Critical couplings of the well (1 + 5r)/(1 + r)⁵, from Birman–Schwinger traces

In the continuum in three dimensions, H = −∇² − g v(r) (ħ = 1, mass ½), with v(r) = (1 + 5r)/(1 + r)⁵. Bound states with ℓ = 0 appear at couplings g₁ < g₂ < …. Bound the first two from the sums Tₙ = Σⱼ gⱼ⁻ⁿ, then repeat for v multiplied by 1/(1 + r)² and for v multiplied by r/(1 + r).

Bounds are rounded outwards (lower ones down, upper ones up). Percentages come from the printed numbers.

At zero energy the reduced radial function obeys f″ = −g v f. Starting from f(∞) = 1, it is regular when the Jost function D(g), its value at r = 0, vanishes. With y = 1 + r and f = Σ(−g)ⁿfₙ, f₀ = 1, the step from v fₙ to fₙ₊₁ turns y^(−p) into y^(2−p)/((p − 1)(p − 2)). With D = Σ(−g)ⁿdₙ:

v f₀ = 5/y⁴ − 4/y⁵
f₁ = 5/(6y²) − 1/(3y³)
d₁ = 5/6 − 1/3 = 1/2 = 0.5
v f₁ = 25/(6y⁶) − 5/y⁷ + 4/(3y⁸)
f₂ = 5/(24y⁴) − 1/(6y⁵) + 2/(63y⁶)
d₂ = 5/24 − 1/6 + 2/63 = 37/504 ≈ 0.07341270
v f₂ = 25/(24y⁸) − 5/(3y⁹) + 52/(63y¹⁰) − 8/(63y¹¹)
f₃ = 25/(1008y⁶) − 5/(168y⁷) + 13/(1134y⁸) − 4/(2835y⁹)
d₃ = 25/1008 − 5/168 + 13/1134 − 4/2835 = 11/2160 ≈ 0.005092593
v f₃ = 125/(1008y¹⁰) − 125/(504y¹¹) + 100/(567y¹²) − 10/(189y¹³) + 16/(2835y¹⁴)
f₄ = 125/(72576y⁸) − 25/(9072y⁹) + 10/(6237y¹⁰) − 5/(12474y¹¹) + 4/(110565y¹²)
d₄ = 125/72576 − 25/9072 + 10/6237 − 5/12474 + 4/110565 = 31957/155675520 ≈ 0.0002052795
d₅ = 8413/1556755200, d₆ ≈ 1.001789×10⁻⁷

Decimals are shown rounded, and later steps use unrounded values. D is the determinant Π(1 − g/gⱼ) of a positive kernel, so T₁ = d₁, T₂ = d₁T₁ − 2d₂, and so on by Newton's identities:

T₂ = 1/4 − 37/252 = 13/126 ≈ 0.10317460
T₃ = 13/252 − 37/1008 + 11/720 = 19/630 ≈ 0.030158730
T₄ = 19/1260 − 481/63504 + 11/4320 − 31957/38918880 = 157163/17027010 ≈ 0.0092302172
T₅ ≈ 0.0028508822, T₆ ≈ 0.00088233347

Positivity means Tₙ^(−1/n) < g₁ < Tₙ₋₁/Tₙ. By Bonferroni's inequalities, the first zero of D cut off at order n is a lower bound for odd n and an upper one for even n. A validated node count gives 3.2290542 < g₁ < 3.2290543, and brackets give each printed bound's relative error, from the middle of that interval.

n | Tₙ^(−1/n) | Tₙ₋₁/Tₙ | zero at order n
1 | 2.00 (38%) | none | 2.00 (38%)
2 | 3.11 (3.7%) | 4.85 (50%) | none
3 | 3.212 (0.53%) | 3.43 (6.2%) | 3.11 (3.7%)
4 | 3.2262 (0.088%) | 3.268 (1.2%) | 3.241 (0.37%)
5 | 3.22852 (0.017%) | 3.2377 (0.27%) | 3.22837 (0.021%)
6 | 3.22894 (0.0035%) | 3.2311 (0.063%) | 3.229085 (0.00095%)

Four traces also define a 2×2 Ritz problem, (T₁ − gT₂)(T₃ − gT₄) = (T₂ − gT₃)², or g² − (504000/14339)g + 114345/1103 = 0. Its roots G₁ ≈ 3.24986 and G₂ ≈ 31.899 give g₁ ≤ 3.250, 1.9 times closer than T₃/T₄, and g₂ ≤ 31.9. Taking G₂⁻⁴ ≈ 9.658×10⁻⁷ out of T₄ raises that trace's bound from 3.226242 to g₁ ≥ 3.226326, which removes 3.0% of its error. Taking G₁⁻² ≈ 0.094683 out of T₂ gives g₂ ≥ 10.8, which is 20% below the node count's g₂ ≈ 13.422.

For v multiplied by 1/(1 + r)²:
v f₀ = 5/y⁶ − 4/y⁷
f₁ = 1/(4y⁴) − 2/(15y⁵)
d₁ = 1/4 − 2/15 = 7/60 ≈ 0.1166667
v f₁ = 5/(4y¹⁰) − 5/(3y¹¹) + 8/(15y¹²)
f₂ = 5/(288y⁸) − 1/(54y⁹) + 4/(825y¹⁰)
d₂ = 5/288 − 1/54 + 4/825 = 877/237600 ≈ 0.003691077
v f₂ = 25/(288y¹⁴) − 35/(216y¹⁵) + 146/(1485y¹⁶) − 16/(825y¹⁷)
f₃ = 25/(44928y¹²) − 5/(5616y¹³) + 73/(155925y¹⁴) − 1/(12375y¹⁵)
d₃ = 25/44928 − 5/5616 + 73/155925 − 1/12375 = 69403/1297296000 ≈ 0.00005349820
d₄ ≈ 4.432373×10⁻⁷
T₂ = 49/3600 − 877/118800 = 37/5940 ≈ 0.006228956
T₃ = 259/356400 − 6139/14256000 + 69403/432432000 = 617/1351350 ≈ 0.0004565805
T₄ ≈ 0.00005326772 − 0.00002299156 + 6.241457×10⁻⁶ − 1.772949×10⁻⁶ ≈ 0.00003474467
Then g² − 152.0019g + 1818.183 = 0, so 13.0252 ≤ g₁ ≤ 13.089 and, from T₂, 50.5 ≤ g₂ ≤ 139.0.

For v multiplied by r/(1 + r):
v f₀ = 5/y⁴ − 9/y⁵ + 4/y⁶
f₁ = 5/(6y²) − 3/(4y³) + 1/(5y⁴)
d₁ = 5/6 − 3/4 + 1/5 = 17/60 ≈ 0.2833333
v f₁ = 25/(6y⁶) − 45/(4y⁷) + 133/(12y⁸) − 24/(5y⁹) + 4/(5y¹⁰)
f₂ = 5/(24y⁴) − 3/(8y⁵) + 19/(72y⁶) − 3/(35y⁷) + 1/(90y⁸)
d₂ = 5/24 − 3/8 + 19/72 − 3/35 + 1/90 = 19/840 ≈ 0.02261905
v f₂ = 25/(24y⁸) − 15/(4y⁹) + 199/(36y¹⁰) − 241/(56y¹¹) + 593/(315y¹²) − 31/(70y¹³) + 2/(45y¹⁴)
f₃ = 25/(1008y⁶) − 15/(224y⁷) + 199/(2592y⁸) − 241/(5040y⁹) + 593/(34650y¹⁰) − 31/(9240y¹¹) + 1/(3510y¹²)
d₃ = 25/1008 − 15/224 + 199/2592 − 241/5040 + 593/34650 − 31/9240 + 1/3510 = 27193/32432400 ≈ 0.0008384517
d₄ ≈ 0.00001788626
T₂ = 289/3600 − 19/420 = 883/25200 ≈ 0.03503968
T₃ = 15011/1512000 − 323/50400 + 27193/10810800 = 434921/72072000 ≈ 0.006034535
T₄ ≈ 0.001709785 − 0.0007925642 + 0.0002375613 − 0.00007154503 ≈ 0.001083237
Then g² − 61.96601g + 312.8553 = 0, so 5.5122 ≤ g₁ ≤ 5.546 and, from T₂, 19.9 ≤ g₂ ≤ 56.5.

In these two cases node counts give g₁ ≈ 13.0319 and 5.5159, and g₂ ≈ 61.290 and 24.387, so g₂/g₁ goes from 4.16 to 4.70 and 4.42. Bargmann's 1/T₁ now falls short of g₁ by 34% and 36%, and T₂^(−1/2) by 2.8% and 3.1%.